A sum of squares for the Hubbard model on the complete bipartite graph of 2 + 3 sites

The operator cᵢσ removes an electron of spin σ, with nᵢσ = c†ᵢσcᵢσ and nᵢ = nᵢ↑ + nᵢ↓. Summing over both spins, over all sites and over the bonds 1–3, 1–4, 1–5, 2–3, 2–4, 2–5, H = −Σ t(c†ᵢσcⱼσ + h.c.) + Σ U nᵢ↑nᵢ↓. There are N particles. Enclose the lowest eigenvalue E₀ for
  (a) t = 1; U = 2; N = 4
  (b) t = 3; U = −4; N = 6

Bounds are rounded outwards (lower ones down, upper ones up). Unless stated otherwise, percentages come from the rounded numbers as printed.

(a) The aim is to write the energy as a constant plus squares A†A, whose means cannot be negative. H is unchanged by complex conjugation, ↑ ↔ ↓ and the site permutations (3 4 5), (1 2) and (3 4). Average the ground state over the group that these generate, and write ≃ between operators that then have equal means. Then H ≃ −24c†₁↑c₃↑ + 4n₁↑n₁↓ + 6n₃↑n₃↓. Take
  A₁ = 5c₁↑ + 5c₂↑ − 4c₃↑ − 4c₄↑ − 4c₅↑
    A₁†A₁ = 25n₁↑ + 25n₂↑ + 16n₃↑ + 16n₄↑ + 16n₅↑ + (25c†₁↑c₂↑ − 20c†₁↑c₃↑ − 20c†₁↑c₄↑ − 20c†₁↑c₅↑ − 20c†₂↑c₃↑ − 20c†₂↑c₄↑ − 20c†₂↑c₅↑ + 16c†₃↑c₄↑ + 16c†₃↑c₅↑ + 16c†₄↑c₅↑ + h.c.) ≃ 50n₁↑ + 48n₃↑ + 50c†₁↑c₂↑ − 240c†₁↑c₃↑ + 96c†₃↑c₄↑
  A₂ = 5c†₁↑ + 5c†₂↑ + 4c†₃↑ + 4c†₄↑ + 4c†₅↑
    A₂†A₂ = 98 − 25n₁↑ − 25n₂↑ − 16n₃↑ − 16n₄↑ − 16n₅↑ − (25c†₁↑c₂↑ + 20c†₁↑c₃↑ + 20c†₁↑c₄↑ + 20c†₁↑c₅↑ + 20c†₂↑c₃↑ + 20c†₂↑c₄↑ + 20c†₂↑c₅↑ + 16c†₃↑c₄↑ + 16c†₃↑c₅↑ + 16c†₄↑c₅↑ + h.c.) ≃ 98 − 50n₁↑ − 48n₃↑ − 50c†₁↑c₂↑ − 240c†₁↑c₃↑ − 96c†₃↑c₄↑
Let W = A₁†A₁ + A₂†A₂, and compare it with the energy term by term:
operator | coefficient in W | in 20H
c†₁↑c₃↑ | −240 − 240 = −480 | −480
n₁↑n₁↓ | 0 | 80
n₃↑n₃↓ | 0 | 120
n₁↑ | 50 − 50 = 0 | 0
c†₁↑c₂↑ | 50 − 50 = 0 | 0
n₃↑ | 48 − 48 = 0 | 0
c†₃↑c₄↑ | 96 − 96 = 0 | 0
1 | 98 | 0
So 20H ≃ W − 98 + 80n₁↑n₁↓ + 120n₃↑n₃↓. As ⟨W⟩ ≥ 0 and products of n's have means in [0, 1] and the other terms in [−½, ½], E₀ ≥ −49/10 = −4.9.

For an upper bound, take the product (unnormalized; a ket lists its sites' occupations 0, ↑, ↓ or 2, and its own creation operators stand in the order of those sites, ↑ before ↓):
  2|200⟩ + 2|↑↓0⟩ + 2|↑0↓⟩ − 2|↓↑0⟩ − 2|↓0↑⟩ + |020⟩ + 2|0↑↓⟩ − 2|0↓↑⟩ + |002⟩ on sites 1, 3 and 4, with ⟨c†₁↑c₃↑⟩ = ⟨c†₁↓c₃↓⟩ = ⟨c†₁↑c₄↑⟩ = ⟨c†₁↓c₄↓⟩ = 1/3, ⟨n₁↑n₁↓⟩ = 2/15, ⟨n₃↑n₃↓⟩ = ⟨n₄↑n₄↓⟩ = 1/30
  2|20⟩ + 3|↑↓⟩ − 3|↓↑⟩ + 2|02⟩ on sites 2 and 5, with ⟨c†₂↑c₅↑⟩ = ⟨c†₂↓c₅↓⟩ = 6/13, ⟨n₂↑n₂↓⟩ = ⟨n₅↑n₅↓⟩ = 2/13
The blocks are created one after another. Between two of them, hopping has mean 0, and densities are independent. This gives −8·(1/3) − 4·(6/13) = −176/39 from the hopping and 2·(2/15) + 4·(2/13) + 4·(1/30) = 66/65 from the interaction. So ⟨H⟩ = −682/195 ≤ −3.4974.

Hence −4.9 ≤ E₀ ≤ −3.4974, a gap of 31% of the energy that the trial state gains by hopping (4.513). Numerically (uncertified) E₀ ≈ −4.0000, so the lower bound has 64% of the slack. Of the unrounded lower bound's slack in the ground state, in shares rounded to add up, the squares in turn hold 8%, 12%, and the leftover terms 80%.

(b) Average as before. Then H ≃ −72c†₁↑c₃↑ − 8n₁↑n₁↓ − 12n₃↑n₃↓. Take
  A₁ = 4c₁↑ − 3c₂↑ − 4n₁↓c₁↑ + 3n₂↓c₂↑
    A₁†A₁ = 16n₁↑ + 9n₂↑ − 16n₁↑n₁↓ − 9n₂↑n₂↓ − (12c†₁↑c₂↑ − 12n₁↓c†₁↑c₂↑ − 12n₂↓c†₁↑c₂↑ + 12n₁↓n₂↓c†₁↑c₂↑ + h.c.) ≃ 25n₁↑ − 24c†₁↑c₂↑ − 25n₁↑n₁↓ + 48n₁↑c†₁↓c₂↓ − 24n₁↑n₂↑c†₁↓c₂↓
  A₂ = 6c₁↑ + 8c₂↑ − 5c₃↑ − 2c₄↑ − 10c₅↑ − 2n₂↓c₂↑ − 3n₄↓c₄↑ + 5n₅↓c₅↑
    A₂†A₂ = 36n₁↑ + 64n₂↑ + 25n₃↑ + 4n₄↑ + 100n₅↑ − 28n₂↑n₂↓ + 21n₄↑n₄↓ − 75n₅↑n₅↓ + (48c†₁↑c₂↑ − 30c†₁↑c₃↑ − 12c†₁↑c₄↑ − 60c†₁↑c₅↑ − 40c†₂↑c₃↑ − 16c†₂↑c₄↑ − 80c†₂↑c₅↑ + 10c†₃↑c₄↑ + 50c†₃↑c₅↑ + 20c†₄↑c₅↑ − 12n₂↓c†₁↑c₂↑ + 10n₂↓c†₂↑c₃↑ + 4n₂↓c†₂↑c₄↑ + 20n₂↓c†₂↑c₅↑ − 18n₄↓c†₁↑c₄↑ − 24n₄↓c†₂↑c₄↑ + 15n₄↓c†₃↑c₄↑ + 30n₄↓c†₄↑c₅↑ + 30n₅↓c†₁↑c₅↑ + 40n₅↓c†₂↑c₅↑ − 25n₅↓c†₃↑c₅↑ − 10n₅↓c†₄↑c₅↑ + 6n₂↓n₄↓c†₂↑c₄↑ − 10n₂↓n₅↓c†₂↑c₅↑ − 15n₄↓n₅↓c†₄↑c₅↑ + h.c.) ≃ 100n₁↑ + 129n₃↑ + 96c†₁↑c₂↑ − 476c†₁↑c₃↑ + 160c†₃↑c₄↑ − 28n₁↑n₁↓ − 54n₃↑n₃↓ − 24n₁↑c†₁↓c₂↓ + 68n₁↑c†₁↓c₃↓ + 56n₃↑c†₁↓c₃↓ + 20n₃↑c†₃↓c₄↓ − 8n₁↑n₃↑c†₁↓c₃↓ − 30n₃↑n₄↑c†₃↓c₄↓
  A₃ = c†₁↑ − n₁↓c†₁↑ + 4n₃↓c†₃↑
    A₃†A₃ = 1 − n₁↑ − n₁↓ + 16n₃↓ + n₁↑n₁↓ − 16n₃↑n₃↓ − (4n₃↓c†₁↑c₃↑ − 4n₁↓n₃↓c†₁↑c₃↑ + h.c.) ≃ 1 − 2n₁↑ + 16n₃↑ + n₁↑n₁↓ − 16n₃↑n₃↓ − 8n₃↑c†₁↓c₃↓ + 8n₁↑n₃↑c†₁↓c₃↓
  A₄ = 6c†₁↑ + 6c†₂↑ + 6c†₃↑ + 3c†₄↑ + 7c†₅↑ + 4n₁↓c†₁↑ − 2n₂↓c†₂↑ + 5n₃↓c†₃↑ − 3n₄↓c†₄↑
    A₄†A₄ = 166 − 36n₁↑ + 64n₁↓ − 36n₂↑ − 20n₂↓ − 36n₃↑ + 85n₃↓ − 9n₄↑ − 9n₄↓ − 49n₅↑ − 64n₁↑n₁↓ + 20n₂↑n₂↓ − 85n₃↑n₃↓ + 9n₄↑n₄↓ − (36c†₁↑c₂↑ + 36c†₁↑c₃↑ + 18c†₁↑c₄↑ + 42c†₁↑c₅↑ + 36c†₂↑c₃↑ + 18c†₂↑c₄↑ + 42c†₂↑c₅↑ + 18c†₃↑c₄↑ + 42c†₃↑c₅↑ + 21c†₄↑c₅↑ + 24n₁↓c†₁↑c₂↑ + 24n₁↓c†₁↑c₃↑ + 12n₁↓c†₁↑c₄↑ + 28n₁↓c†₁↑c₅↑ − 12n₂↓c†₁↑c₂↑ − 12n₂↓c†₂↑c₃↑ − 6n₂↓c†₂↑c₄↑ − 14n₂↓c†₂↑c₅↑ + 30n₃↓c†₁↑c₃↑ + 30n₃↓c†₂↑c₃↑ + 15n₃↓c†₃↑c₄↑ + 35n₃↓c†₃↑c₅↑ − 18n₄↓c†₁↑c₄↑ − 18n₄↓c†₂↑c₄↑ − 18n₄↓c†₃↑c₄↑ − 21n₄↓c†₄↑c₅↑ − 8n₁↓n₂↓c†₁↑c₂↑ + 20n₁↓n₃↓c†₁↑c₃↑ − 12n₁↓n₄↓c†₁↑c₄↑ − 10n₂↓n₃↓c†₂↑c₃↑ + 6n₂↓n₄↓c†₂↑c₄↑ − 15n₃↓n₄↓c†₃↑c₄↑ + h.c.) ≃ 166 − 28n₁↑ − 18n₃↑ − 72c†₁↑c₂↑ − 384c†₁↑c₃↑ − 162c†₃↑c₄↑ − 44n₁↑n₁↓ − 76n₃↑n₃↓ − 24n₁↑c†₁↓c₂↓ − 64n₁↑c†₁↓c₃↓ − 48n₃↑c†₁↓c₃↓ − 22n₃↑c†₃↓c₄↓ + 16n₁↑n₂↑c†₁↓c₂↓ − 8n₁↑n₃↑c†₁↓c₃↓ + 30n₃↑n₄↑c†₃↓c₄↓
  (Σn − 6) ≃ −6 + 4n₁↑ + 6n₃↑, whose mean is 0
Let W = A₁†A₁ + A₂†A₂ + A₃†A₃ + A₄†A₄ − 21(Σn − 6):
operator | in W | in 12H
c†₁↑c₃↑ | −476 − 384 = −860 | −864
n₁↑n₁↓ | −25 − 28 + 1 − 44 = −96 | −96
n₃↑n₃↓ | −54 − 16 − 76 = −146 | −144
n₁↑ | 25 + 100 − 2 − 28 − 21·4 = 11 | 0
c†₁↑c₂↑ | −24 + 96 − 72 = 0 | 0
n₁↑c†₁↓c₂↓ | 48 − 24 − 24 = 0 | 0
n₁↑n₂↑c†₁↓c₂↓ | −24 + 16 = −8 | 0
n₃↑c†₁↓c₃↓ | 56 − 8 − 48 = 0 | 0
n₃↑ | 129 + 16 − 18 − 21·6 = 1 | 0
c†₃↑c₄↑ | 160 − 162 = −2 | 0
n₁↑c†₁↓c₃↓ | 68 − 64 = 4 | 0
n₃↑c†₃↓c₄↓ | 20 − 22 = −2 | 0
n₁↑n₃↑c†₁↓c₃↓ | −8 + 8 − 8 = −8 | 0
n₃↑n₄↑c†₃↓c₄↓ | −30 + 30 = 0 | 0
1 | 1 + 166 − 21·(−6) = 293 | 0
So 12H ≃ W − 293 − 11n₁↑ − n₃↑ − 4c†₁↑c₃↑ + 2c†₃↑c₄↑ + 2n₃↑n₃↓ − 4n₁↑c†₁↓c₃↓ + 2n₃↑c†₃↓c₄↓ + 8n₁↑n₂↑c†₁↓c₂↓ + 8n₁↑n₃↑c†₁↓c₃↓. Thus E₀ ≥ (−293 − 11 − 1 − 2 − 1 − 2 − 1 − 4 − 4)/12 = −319/12 ≥ −26.5834.

For an upper bound, fill the orthogonal orbitals (0, 0, −1, 0, 1), (0, 0, −1, 2, −1) and (1, 1, 1, 1, 1) with both spins. Then γᵢⱼ = ⟨c†ᵢcⱼ⟩ for one spin is the sum of vᵢvⱼ/|v|² over the orbitals v, so γ₁₁ = γ₂₂ = γ₁₃ = γ₁₄ = γ₁₅ = γ₂₃ = γ₂₄ = γ₂₅ = 1/5, γ₃₃ = γ₄₄ = γ₅₅ = 13/15. By Wick's theorem, ⟨nᵢnⱼ⟩ = γᵢᵢγⱼⱼ − γᵢⱼ², without the last term for opposite spins, so ⟨n₁↑n₁↓⟩ = ⟨n₂↑n₂↓⟩ = 1/25, ⟨n₃↑n₃↓⟩ = ⟨n₄↑n₄↓⟩ = ⟨n₅↑n₅↓⟩ = 169/225. This gives −72·(1/5) = −72/5 from the hopping and −8·(1/25) − 12·(169/225) = −28/3 from the interaction. So ⟨H⟩ = −356/15 ≤ −23.7333.

Hence −26.5834 ≤ E₀ ≤ −23.7333, a gap of 20% of the energy that the trial state gains by hopping (14.4). Numerically E₀ ≈ −23.9209, so the lower bound has 93% of the slack. The squares hold 6%, 11%, 4%, 15%, and the leftover terms 64%.